Young-diagram inequalities for an SU(3) strip with three sites, two triangles and one square per cell

For each n ∈ ℤ, the sites aₙ, bₙ and cₙ have three states (colours), P swaps two sites, and

H = Σₙ [P(aₙ, bₙ) + P(aₙ, cₙ) + P(aₙ, bₙ₊₁) + P(bₙ, aₙ₊₁) + P(bₙ, cₙ₊₁) + P(cₙ, bₙ₊₁)].

Bound the ground-state energy per cell, e, in exact rationals.

Bounds are rounded outwards (lower ones down, upper ones up). The gap and percentages come from the printed bounds.

Averaged over n, let x = ⟨P(aₙ, bₙ)⟩, y = ⟨P(aₙ, cₙ)⟩, z = ⟨P(aₙ, bₙ₊₁) + P(bₙ, aₙ₊₁)⟩/2 and u = ⟨P(bₙ, cₙ₊₁) + P(cₙ, bₙ₊₁)⟩/2, so that e = x + y + 2z + 2u. A block here is two groups of sites, with one coupling inside each and one between them. The sum P(A) of all swaps in a group equals Σ(column − row) over the boxes of its Young diagram, which has at most three rows and is written by row lengths. The swaps across are P(A; B) = P(A ∪ B) − P(A) − P(B), and α⊗β → γ gives the diagrams of A, B and A ∪ B. A block's lowest level, averaged over its images under the lattice's symmetries, is a linear inequality on the means, and a linear program combines these.

Single bonds give x ≥ −1, y ≥ −1, z ≥ −1 and u ≥ −1, so e ≥ −1 − 1 − 2 − 2 = −6. Such blocks of three gain nothing in x, y, z and u alone.

Blocks of four sites:
- P(a₁, a₂; b₁, b₂) is least for [11]⊗[2] → [211], at −2 + 1 − 1 = −2, tied with [2]⊗[11] → [211] and [2]⊗[2] → [22], so x + z ≥ −1 (the last optimum had −2).
- P(b₁, a₂, b₃; c₂) is least for [21]⊗[1] → [211], at −2 − 0 = −2, so y + 2u ≥ −2 (was −3).
- P(b₁, b₃; a₂, c₂) is least for [11]⊗[2] → [211], at −2 + 1 − 1 = −2, tied with [2]⊗[11] → [211] and [2]⊗[2] → [22], so z + u ≥ −1 (was −2).
Then e = (x + z) + (1/2)y + (1/2)(y + 2u) + (z + u) ≥ −1 − 1/2 − 1 − 1 = −7/2 = −3.5. An optimal point is x = −1/2, y = −1, z = −1/2, u = −1/2.

Blocks of five sites:
- P(b₁, b₂, c₂, b₃; a₂) is least for [22]⊗[1] → [221], at −2 − 0 = −2, tied with [31]⊗[1] → [311], so x + y + 2z ≥ −2 (was −5/2).
- P(c₁, a₂, a₃, c₃; b₂) is least for [22]⊗[1] → [221], at −2 − 0 = −2, tied with [31]⊗[1] → [311], so x + z + 2u ≥ −2.
Then e = (3/5)(x + y + 2z) + (2/5)(x + z + 2u) + (2/5)(y + 2u) + (2/5)(z + u) ≥ −6/5 − 4/5 − 4/5 − 2/5 = −16/5 = −3.2. An optimal point is x = −2/5, y = −4/5, z = −2/5, u = −3/5.

Blocks of six sites:
- P(a₁, c₁, a₂, a₃, c₃; b₂) is least for [32]⊗[1] → [321], at 0 − 2 = −2, tied with [41]⊗[1] → [411], so x + 2z + 2u ≥ −2 (was −12/5).
Then e = (1/2)(x + y + 2z) + (1/2)(x + 2z + 2u) + (1/2)(y + 2u) ≥ −1 − 1 − 1 = −3. An optimal point is x = 0, y = −1, z = −1/2, u = −1/2.

All two-group blocks of up to six among nine consecutive sites (ordered a₁, b₁, c₁, a₂, …), with 18 unknowns, stay at −3.

From above, take products of antisymmetrized blocks. A swap is −1 inside one, and between blocks its mean is the chance of equal colours. Periods of 1, 2, 3 and 4 cells were searched.
- Single sites, repeated every cell: give colour 1 to a₁, colour 2 to b₁ and colour 3 to c₁. Then x = 0, y = 0, z = 0 and u = 0, so e ≤ 0.
- Pairs, repeated every cell: antisymmetrize a₁c₁ in colours {1, 2}; give colour 3 to b₁. Then x = 0, y = −1, z = 0 and u = 0, so e ≤ −1.
- Up to three sites, repeated every cell: antisymmetrize a₁c₁b₂ in a singlet. Then x = 1/3, y = −1, z = (1/3 − 1)/2 = −1/3 and u = (−1 + 1/3)/2 = −1/3, so e ≤ −2.

Numerically, weighted clusters of 9 sites certify e ≥ −2.941 (2 s for the best cluster tried), and a matrix-product state of bond dimension 32 certifies e ≤ −2.473 (4 s). The gap between the rational bounds −3 and −2 is 1.00, about 22% of the best upper bound's depth below the infinite-temperature energy of 2.

The matrix-product state has x = −0.210, y = −0.975, z = −0.283 and u = −0.361 (uncertified).

With coupling J on the u bonds, e = x + y + 2z + 2Ju. The inequalities above give:

J | optimal x, y, z, u | e ≥
0 to 2 | 0, −1, −1/2, −1/2 | −2 − J
2 to 4 | 0, 0, 0, −1 | −2J